A one-dimensional cluster A₂B₂ with contact forces

The real line holds two bosons A of mass 5 and two bosons B of mass 2. H = Σpᵢ²/2mᵢ + Σgᵢⱼδ(xᵢ − xⱼ) over six pairs (ħ = 1), where g(AA) = −1, g(AB) = −1 and g(BB) = −1. Is A₂B₂ stable, and where is the bottom E of its spectrum?

Decimal bounds, including those on the margin of stability, are rounded outwards (lower ones down, upper ones up). Percentages come from the printed bounds.

A pair of reduced mass μ has the cusp exp(−κ|x|), with κ = −μg: κ(AA) = 1 × 5/2 = 5/2, κ(AB) = 1 × 10/7 = 10/7 and κ(BB) = 1 × 1 = 1. So A₂ is bound at −½ × 5/2 × 1 = −5/4, AB is bound at −½ × 10/7 × 1 = −5/7 and B₂ is bound at −½ × 1 × 1 = −1/2.

Hall–Post: the internal kinetic energy is the sum of the pairs' relative ones with weights (mᵢ + mⱼ)/14, and each weight divides that pair's energy. That gives E ≥ −(5/4)/(5/7) − 4 × (5/7)/(1/2) − (1/2)/(2/7) = −129/14 ≥ −9.2143.

Barta: E is at least the least Hψ/ψ of any positive ψ. The product ψ of the six cusps cancels every δ, and decays in each gap at the rate a = Σκ of the pairs spanning it. With vᵢ = −∂ᵢ ln ψ/mᵢ, the four orderings up to reflection have
ordering | a | v | Hψ/ψ = −Σ½mv² | probability, rounded to sum to 1
AABB | 75/14, 40/7, 27/7 | −15/14, −1/14, 13/14, 27/14 | −1125/392 − 5/392 − 169/196 − 729/196 = −209/28 | 0.3513
ABAB | 75/14, 89/14, 27/7 | −15/14, −1/2, 1/2, 27/14 | −1125/392 − 1/4 − 5/8 − 729/196 = −209/28 | 0.3157
ABBA | 75/14, 89/14, 75/14 | −15/14, −1/2, 1/2, 15/14 | −1125/392 − 1/4 − 1/4 − 1125/392 = −1223/196 | 0.1137
BAAB | 27/7, 89/14, 27/7 | −27/14, −1/2, 1/2, 27/14 | −729/196 − 5/8 − 5/8 − 729/196 = −1703/196 | 0.2193
The least value, in BAAB, proves E ≥ −1703/196 ≥ −8.6888. The probabilities go as 1/Πa, halved for ABBA and BAAB with no separate mirror image, and averaging with their unrounded values gives E ≤ −7.5935.

The v need not be a gradient. Squaring ∂ᵢ + mᵢvᵢ proves E ≥ −max Σ½mv² whenever the separation speeds of two neighbours, before and after their exchange, add up to at least −2g: 2 for AA, 2 for AB and 2 for BB. The optimum rounds to this, with v reversed and negated in mirror images.
ordering | v | Σ½mv²
AABB | −1.08, −0.08, 0.95, 1.95 | 7.637
ABAB | −1.14, −0.42, 0.55, 1.86 | 7.64125
ABBA | −1.19, −0.5, 0.5, 1.19 | 7.5805
BAAB | −1.78, −0.5, 0.5, 1.78 | 7.5868
In AABB, for instance, AA has 2 × 1 = 2, AB has 1.03 + 0.97 = 2 with ABAB and BB has 2 × 1 = 2. Hence E ≥ −7.64125.

For an upper bound, let the rate in a gap depend freely on the two groups that it separates: a = 5.5 for A–AB₂, 3.7 for B–A₂B, 5.7 for A₂–B₂ and 6.4 for AB–AB.
ordering | probability | v | Σ½mv² | contacts Σga
AABB | 0.3506 | −1.1, −0.04, 1, 1.85 | 7.452 | −5.5 − 5.7 − 3.7 = −14.9
ABAB | 0.3123 | −1.1, −0.45, 0.54, 1.85 | 7.379 | −5.5 − 6.4 − 3.7 = −15.6
ABBA | 0.1050 | −1.1, −0.45, 0.45, 1.1 | 6.455 | −5.5 − 6.4 − 5.5 = −17.4
BAAB | 0.2321 | −1.85, −0.54, 0.54, 1.85 | 8.303 | −3.7 − 6.4 − 3.7 = −13.8
The unrounded entries give E ≤ −7.6040, and sums of 3, 8 and 24 such functions, with identical particles told apart and then symmetrized, give −7.6068, −7.6104 and −7.6109 (0.95 s).

Against E ≤ −7.6109, relative gaps are 21% for Hall–Post, 14% for Barta and 0.13% for the unrounded v, whose bound is −7.6205 (10 ms). Uncertified, the optimum's multipliers (and the trial state) give probability 0.348 (0.349) to AABB, 0.310 (0.312) to ABAB and 0.246 (0.237) to BAAB, the trial state's three likeliest orderings, while ⟨δ⟩ is 3.37 (3.39) for AA, 2.46 (2.45) for AB and 2.03 (2.01) for BB.

The same bound on the fragments gives thresholds of at least −3.5418 for B + A₂B, at least −2.5728 for A + AB₂, −7/4 for A₂ + B₂ and −10/7 for AB + AB. So A₂B₂ is stable, by at least 4.0691, or about 53% of |E|.